Delsarte–Yudin and Cohn–Woo three-point bounds for 22 axes on ℝP⁵ with the Coulomb repulsion 1/r

N = 22 undirected axes in ℝ⁶ act as classical particles. Two at an angle θ have the distance r = sin θ. The energy E sums 1/r over all 231 pairs, and E₀ is its minimum.

Bounds are rounded outwards (lower ones down, upper ones up). The percentages that pairs and triples leave or close come from the printed bounds, and shares of the slack are rounded so that they add up.

With t = cos²θ, a pair has f(t) = 1/(1 − t)^(1/2). The zonal polynomials of ℝP⁵ are P₁ = (6t − 1)/5, P₂ = (80t² − 48t + 3)/35, P₃ = (112t³ − 120t² + 30t − 1)/21, P₄ = (2304t⁴ − 3584t³ + 1680t² − 240t + 5)/165, … By the addition theorem, each structure factor S_k = 1 + (1/11) Σ_pairs P_k(t) is a sum of squares. For h = Σ c_k P_k,
E = 242 c₀ − 11 h(1) + Σ_pairs (f − h) + 11 Σ_(k≥1) c_k S_k,
so E₀ ≥ 242 c₀ − 11 h(1) if h ≤ f and c₁, c₂, … ≥ 0.

Where should h touch f? The uniform moments are ⟨t^j⟩ = 1/6, 1/16, 1/32, … If S₁ to S_m vanished, a particle's 21 partners would have Σ t^j = 22⟨t^j⟩ − 1 = 8/3, 3/8, −5/16, … up to j = m. Rule m, the Gauss or Radau quadrature for these sums, puts w partners at each root t of a polynomial. As f's derivatives are nonnegative, its Hermite interpolant there is an h ≤ f. Each has c_k ≥ 0, and proves E₀ ≥ 11 Σ w f. The last column is the rule's own 1 + Σ w P_(m+1)(t), which no real configuration can make negative. All entries are calculated from the unrounded t and w.
m | polynomial | t (w) | f(t) | lower bound | S_(m+1)
1 | 63t − 8 | 0.127 (21) | 1.070 | 247.229 | −0.083
2 | t(64t − 9) | 0 (2.04), 0.141 (18.96) | 1.000, 1.079 | 247.4203 | 1.9
At m = 3, 40t² + 396t − 51 has a root outside (0, 1). Rule 2 has S₄ = 0.53, S₅ = 1.0, S₆ = 1.2, S₇ = 0.72, S₈ = 1.2, and nothing negative up to k = 14, so by duality those degrees add nothing.

For an explicit h of degree 2, round the nodes to 0, 0.15, 0.15 (doubled where h is tangent). Calculated unrounded and shown to 6 decimals, f's divided differences are
order 0: 1, 1.084652, 1.084652
order 1: 0.564349, 0.638031
order 2: 0.491214
h = 1 + 0.564349t + 0.491214t(t − 0.15)
= 1 + 0.490666t + 0.491214t²
= 1.112479 + 0.654496 P₁ + 0.214906 P₂.
Here f − h = t(t − 0.15)² f⁽³⁾(ξ)/6 ≥ 0, h(1) = 1.981881 and E₀ ≥ 247.419.

Could real particles follow rule 2? Call its shells A, B. The polynomials ℓ_a = Σ ℓ_ak P_k that are 1 on shell a and 0 on the others are −0.1852 − 5.9259 P₁, 1.1852 + 5.9259 P₁. Sums of their products would be uniform averages, so a pair in shell c, at t, would carry 22 Σ ℓ_ak ℓ_bk P_k(t)/n_k − ℓ_a(1)δ_bc − ℓ_b(1)δ_ac triangles with the other sides a and b, where n_k = 1, 20 counts harmonics. The table uses the unrounded t and ℓ.
ab on c | Gram determinant (best signs) | count
AA on A | 1 | 5.251
AB on A | 0.859 | −4.214
BB on A | 0.719 | 23.177
AA on B | 0.859 | −0.453
AB on B | 0.719 | 2.49
BB on B | 0.684 | 15.473
The count is negative for AB on A and AA on B.

For three distinct particles x, y, z let u = x·y, v = x·z, p = y·z − uv and q = (1 − u²)(1 − v²). The zonal polynomials of the azimuths about x become Q₀ = 1, Q₁ = p, Q₂ = (5p² − q)/4, Q₃ = (7p³ − 3pq)/4, Q₄ = (21p⁴ − 14p²q + q²)/8, Q₅ = (33p⁵ − 30p³q + 5pq²)/8, … Averaged over triples, for i, j of the parity of k, M_k[i, j] = 20⟨u^i v^j Q_k⟩ + ⟨u^(i+j) (1 − u²)^k⟩ is positive semidefinite, by the same addition theorem, and the Gram determinant requires q ≥ p². A semidefinite program adds this up to total degree D, and interval arithmetic verifies its bound (D = 24 lost precision and is left out).
D | moments | nearest shells t (w) with w > 0.06, uncertified | lower bound | seconds
8 | 14 | 0 (1.7), 0.13 (17.3), 0.19 (2) | 247.4271 | 0.2
12 | 33 | 0.05 (3.9), 0.13 (8.8), 0.16 (8.2) | 247.43748 | 0.5
16 | 63 | 9×10⁻⁵ (0.8), 0.1 (9.9), 0.17 (10.3) | 247.43849 | 2.6
20 | 107 | 0.002 (0.8), 0.1 (10), 0.17 (10.2) | 247.43869 | 4.6

The best of 1000 numerical descents has, numerically, 2 kinds of site (16 + 6). Its pairs lie at t = 0 (×15), 1/9 (×120), 1/6 (×96), where f = 1.000, 1.061, 1.095. Its verified energy gives 247.43869 ≤ E₀ ≤ 247.44196. Random positions average 261.44, so the correlation energy (the amount that the upper bound saves) is 14.00. Pairs alone leave 0.15% of the correlation energy. Triples close 31.4% of that at D = 8, 79.3% at D = 12, 84.0% at D = 16 and 84.9% at D = 20, leaving 0.023%.

At D = 12 the gain over pairs (uncertified) falls to 12% without M₁, 21% without M₂ and under 1% without M₃. It stays above 95% without any one of q ≥ p², M₀, M₄ and M₅. These tests don't cover the other constraints. At D = 20, S₁ to S₄ are 0, 0.0015, 2.0, 0.49 in the relaxed optimum (where 0 means under 10⁻⁴) and 0, 0.0048, 1.9, 0.51 in the trial. On the trial, the certificate's slack comes from M₃ (73%), penalized triangles (19%), M₄ (8%) and smaller terms (under 1%). No pair's slack can exceed the gap, so interval bounds on it show that a ground state has every r ≥ 0.61.